Particular solutions in a convex quadrilateral

The vertices are A(0, 0), B(5, 1), C(3, 4) and D(0, 1), anticlockwise. Enclose the lowest eigenvalues of the continuum −∇² with hard walls.

Bounds are rounded outwards (lower ones down, upper ones up), and the relative error ε is rounded up.

In polar coordinates about a corner, with θ = 0 on the next side and continuous across the polygon, write [ν] = J_ν(1.54r) sin νθ. If ν is a multiple of 180°/angle, this vanishes on both adjacent sides. The sum u of the terms below solves −∇²u = 1.54²u exactly, and is fitted to be small on the walls. Every fit starts from an accurate finite-element estimate of the level.

corner | angle | terms | r, θ at (2.6, 1.8) | value there
A | 78.69° | −0.05[2.287] − 0.06[4.575] | 3.162, 23.4° | −0.026
B | 67.62° | 0.7[2.662] − 0.38[5.324] | 2.530, 37.9° | 0.321
C | 78.69° | 0.06[2.287] + 0.05[4.575] | 2.236, 34.7° | 0.030
D | 135° | 0.22[4/3] − 0.8[8/3] + 1.25[4] + 0.46[16/3] − 0.32[20/3] | 2.720, 107.1° | 0.670

side | u at its midpoint, corner by corner | proved bound on its size along the side
AB | 0.0046 + 0.0015 = 0.0061 | 0.019
BC | −0.0035 + 0.0176 = 0.0141 | 0.019
CD | −0.0054 + 0.0141 = 0.0087 | 0.015
DA | 0.0032 + 0.0015 = 0.0047 | 0.0049

On the disc of radius 1.25 about (2.6, 1.8), the angular mean of u is 0.995 J₀(1.54r), whose square integrates to 0.995²π×1.25²(J₀² + J₁²), with J₀ = 0.267 and J₁ = 0.580 at the rim. So ‖u‖ ≥ 1.40. Then ε = (wall maximum)√area/‖u‖ ≤ 0.019√10/1.40 ≤ 0.043, and Moler–Payne puts a level between 1.54²/(1 ± ε), in [2.27, 2.48]. It is λ₁, since finite elements prove λ₂ ≥ 4.57. Longer sums, with the wavenumber refitted, give:

terms | relative error ε | lower | upper | time
16 | 0.0086 | 2.358 | 2.399 | 0.1 s
24 | 0.00054 | 2.3773 | 2.3800 | 0.1 s
32 | 1.4×10⁻⁵ | 2.378598 | 2.378666 | 0.2 s
40 | 1.2×10⁻⁶ | 2.3786290 | 2.3786348 | 0.3 s
48 | 4.5×10⁻⁷ | 2.3786308 | 2.3786330 | 0.4 s

With one corner left out and all 32 terms placed at the others, ε is 0.0027 without D (ν = 4/3), 0.00090 without C (ν = 2.287), 0.00013 without A (ν = 2.287) and 0.00011 without B (ν = 2.662).

Higher levels are enclosed in the same way, and numbered by finite-element bounds on their neighbours.

level | the one before ≤ | the next ≥ | ε, 48 terms | enclosure
2 | 2.38 | 6.39 | 1.4×10⁻⁶ | 4.616115 to 4.616129
3 | 4.62 | 7.38 | 4.6×10⁻⁷ | 6.4728575 to 6.4728635
4 | 6.48 | 10.0 | 4.8×10⁻⁶ | 7.481420 to 7.481493